Exactly solvable pieces for the spin-1 Heisenberg model on a planar tiling (3⁶; 3².5²; 5³; 5⁴), J = (1, 1, 1, 1)

Spins 1 sit on an infinite planar tiling with the polygons (3⁶; 3².5²; 5³; 5⁴) around its vertices. Its 2D cell has twelve sites (A, B1 to B3, C1 to C6, D1, D2), and C3(−1,1) is C3 shifted by (−1,1) cells. Each cell's 24 bonds form four symmetry classes:
class 1, J₁ = 1: B1–C1, B1–C3(−1,1), B2–C5, B2–C6(0,1), B3–C2(−1,0), B3–C4 (making three-site paths)
class 2, J₂ = 1: B1–D1, B1–D2, B2–D1(1,0), B2–D2, B3–D1, B3–D2(0,−1) (making a connected net)
class 3, J₃ = 1: C1–C4, C1–C5, C2–C3, C2–C5, C3–C6, C4–C6 (making hexagons)
class 4, J₄ = 1: A–C1, A–C2, A–C3, A–C4, A–C5, A–C6 (making six-arm stars)
H = Σ J Sᵢ·Sⱼ counts each bond once, with ħ = 1. Bound the ground-state energy per site, e.

Decimal bounds are rounded outwards (lower ones down, upper ones up). Gaps and percentages come from the printed numbers.

Let cₖ be the mean of ⟨S·S⟩ over class k. The classes have 1/2, 1/2, 1/2 and 1/2 bonds per site, so e = (1/2)c₁ + (1/2)c₂ + (1/2)c₃ + (1/2)c₄. An operator inequality on a small piece, averaged over its symmetry copies, constrains c₁, c₂, c₃ and c₄ in any state. Minimizing e under such constraints gives a lower bound. A piece's sites are numbered as listed, and a sum of spins shares its letter with its quantum number.

Single bonds allow −2 ≤ c₁, c₂, c₃, c₄ ≤ 1, so e ≥ −4, with the optimum c = (−2, −2, −2, −2).

Stars.
(a) On the three-arm star {D1, B1, B3, B2(−1,0)}, K = S₂+S₃+S₄ and T = S₁+K give S₁·K = (1/2)T(T+1) − (1/2)K(K+1) − 1, with minimum −4 at (K, T) = (3, 2) (next −3 at (2, 1), then −2 at (1, 0)). Its three bonds of class 2 give 3c₂ ≥ −4, which the last optimum's −6 violates.
(b) On the four-arm star {B1, C1, D1, D2, C3(−1,1)}, K = S₂+S₃+S₄+S₅ and T = S₁+K give S₁·K = (1/2)T(T+1) − (1/2)K(K+1) − 1, with minimum −5 at (K, T) = (4, 3) (next −4 at (3, 2), then −3 at (2, 1)). Its bonds 1–2, 1–5 (class 1) and 1–3, 1–4 (class 2) give 2c₁ + 2c₂ ≥ −5, which the last optimum's −8 violates.
(c) The four-arm star {C1, A, B1, C4, C5} has the levels of (b). Its bonds 1–3 (class 1), 1–4, 1–5 (class 3) and 1–2 (class 4) give c₁ + 2c₃ + c₄ ≥ −5, which the last optimum's −8 violates.
(d) On the six-arm star {A, C1, C2, C3, C4, C5, C6}, K = S₂+…+S₇ and T = S₁+K give S₁·K = (1/2)T(T+1) − (1/2)K(K+1) − 1, with minimum −7 at (K, T) = (6, 5) (next −6 at (5, 4), then −5 at (4, 3)). Its six bonds of class 4 give 6c₄ ≥ −7, which the last optimum's −12 violates.
By (a), (b), (c) and (d), e = (1/12)(3c₂) + (1/8)(2c₁ + 2c₂) + (1/4)(c₁ + 2c₃ + c₄) + (1/24)(6c₄) ≥ −1/3 − 5/8 − 5/4 − 7/24 = −5/2, now at c = (−7/6, −4/3, −4/3, −7/6).

Simplices.
(e) On the triangle {A, C1, C5}, T = S₁+S₂+S₃ gives S₁·S₂ + S₁·S₃ + S₂·S₃ = (1/2)T(T+1) − 3, with minimum −3 at T = 0 (next −2 at 1, then 0 at 2). Its bonds 2–3 (class 3) and 1–2, 1–3 (class 4) give c₃ + 2c₄ ≥ −3, which the last optimum's −11/3 violates.
The new optimum also rests on a piece of an earlier kind.
(f) The three-arm star {C1, B1, C4, C5} has the levels of (a). Its bonds 1–2 (class 1) and 1–3, 1–4 (class 3) give c₁ + 2c₃ ≥ −4, which the last optimum's −23/6 satisfies.
By (a), (f), (b) and (e), e = (1/24)(3c₂) + (1/8)(c₁ + 2c₃) + (3/16)(2c₁ + 2c₂) + (1/4)(c₃ + 2c₄) ≥ −1/6 − 1/2 − 15/16 − 3/4 = −113/48, now at c = (−7/6, −4/3, −17/12, −19/24).

Complete multipartite pieces gain nothing, as c = (−7/6, −4/3, −17/12, −19/24) still satisfies the one inequality kept for these pieces: 2c₃ + 2c₄ ≥ −6, from equal weights on the square {A, C1, C4, C5} (opposite corners first).

Pieces with weighted inner bonds.
(g) On the 5-site piece {C1, B1, A, C4, C5}, K = S₄+S₅, L = S₃+K, M = S₂+L and T = S₁+M give 2S₁·M + S₃·K = T(T+1) − M(M+1) + (1/2)L(L+1) − (1/2)K(K+1) − 3, with minimum −9 at (K, L, M, T) = (2, 1, 2, 1) and (2, 2, 3, 2) (next −8 at (2, 3, 4, 3)). Its bonds 1–2 (class 1), 1–4, 1–5 (class 3) and 1–3, 3–4, 3–5 (class 4), counted with their weights, give 2c₁ + 4c₃ + 4c₄ ≥ −9, which the last optimum's −67/6 violates.
By (a), (b) and (g), e = (1/12)(3c₂) + (1/8)(2c₁ + 2c₂) + (1/8)(2c₁ + 4c₃ + 4c₄) ≥ −1/3 − 5/8 − 9/8 = −25/12, now at c = (−7/6, −4/3, −7/6, −1/2).

Trial states give upper bounds.
Point the spins in a plane, with A at 0°, B1 at 0°, B2 at 0°, B3 at 0°, C1 at 120°, C2 at 120°, C3 at 240°, C4 at 240°, C5 at 240°, C6 at 120°, D1 at 180°, D2 at 180° in every cell. Then c₁ = cos 120°, c₂ = cos 180°, c₃ = cos 120° and c₄ = cos 120°, so e ≤ −5/4 = −1.25.
Put C3, C4, C5, D1 and D2 down and A, B1, B2, B3, C1, C2 and C6 up in every cell. Then 3 of 6, 6 of 6, 6 of 6 and 3 of 6 bonds are antiparallel, so c = (0, −1, −1, 0) and e ≤ −1.
On each antiparallel bond, with i up and j down, now apply exp(−2iθ SˣᵢSʸⱼ), and write s = sin θ, u = cos θ. These gates commute, and a partner of spin S shortens a site's mean spin by u^(2S). Summing 2S over a site's partners gives m = 6 (A, B1, B2, B3, D1, D2), 4 (C1, C2, C6) and 8 (C3, C4, C5). With g = uᵐ⁻¹, a gated bond's ⟨S·S⟩ is multiplied by gᵢgⱼ + s(gᵢ + gⱼ), and any other's by u^(2S) for each partner that its ends don't share:
  c₁ = (1/2)u¹⁰ − (1/2)u¹² − (1/2)su⁵ − (1/2)su⁷
  c₂ = −u¹⁰ − 2su⁵
  c₃ = −u¹⁰ − su³ − su⁷
  c₄ = (1/2)u² − (1/2)u¹² − (1/2)su⁵ − (1/2)su⁷
At s = 0.2, c ≈ (−0.16068, −1.17656, −1.17687, −0.08836) and e ≤ −1.3012.
Or isolate the braced square {A, C5, C1, C2} and the bonds {B1, D1}, {B2, D2}, {B3, C4} and {C3, C6}, repeated in every cell. Rotation-averaged ground states make all other bonds vanish. On {A, C5, C1, C2}, K = S₃+S₄ and T = S₁+S₂+K give S₁·S₂ + S₁·K + S₂·K = (1/2)T(T+1) − (1/2)K(K+1) − 2, with minimum −5 at (K, T) = (2, 0). So e ≤ (−5 − 4 × 2)/12 = −13/12 < −1.0833.

Each row keeps the pieces above it, except in the last column. Gaps run from the exact fractions above to the −1.3012 of the gated state, relative to its magnitude.
pieces added | inequalities kept for these pieces (the strongest for each left side) | e ≥ | gap | e ≥ from these and single bonds
single bonds | 8 | −4.0000 | 207% | −4.0000
stars | 14 | −2.5000 | 92% | −2.5000
simplices | 1 | −2.3542 | 81% | −3.2500
complete multipartite pieces | 1 | −2.3542 | 81% | −3.5000
pieces with weighted inner bonds | 30 | −2.0834 | 60% | −2.6250
The last column also rests on:
  for simplices, e = (1/2)c₁ + (1/2)c₂ + (1/4)c₃ + (1/4)(c₃ + 2c₄) ≥ −1 − 1 − 1/2 − 3/4 = −13/4
  for complete multipartite pieces, e = (1/2)c₁ + (1/2)c₂ + (1/4)(2c₃ + 2c₄) ≥ −1 − 1 − 3/2 = −7/2
  for pieces with weighted inner bonds, e = (1/4)c₁ + (1/2)c₂ + (1/8)(2c₁ + 4c₃ + 4c₄) ≥ −1/2 − 1 − 9/8 = −21/8
Of the inequalities kept in all rows together, 38 aren't printed above, as no bound in the table needs them.

So −2.0834 ≤ e ≤ −1.3012. The gated state leaves slack 0.4703 in (a), 2.3255 in (b) and 3.6177 in (g). Multiplied by 1/12, 1/8 and 1/8, that is 5%, 37% and 58% of the gap of 0.7822. With e ≤ −1.3012, single bonds and the lettered inequalities force −1.334 ≤ c₂ ≤ 0.648; c₄ ≥ −1.167.

Varying J₂ alone also uses:
  2c₁ ≥ −3, from equal weights on the two-arm star {B1, C1, C3(−1,1)}
The bound is then a broken line:
J₂ | optimal c | e ≥
0 to 1/2 | (−3/2, −1, −1, −1/2) | −3/2 − (1/2)J₂
1/2 to 2 | (−7/6, −4/3, −7/6, −1/2) | −17/12 − (2/3)J₂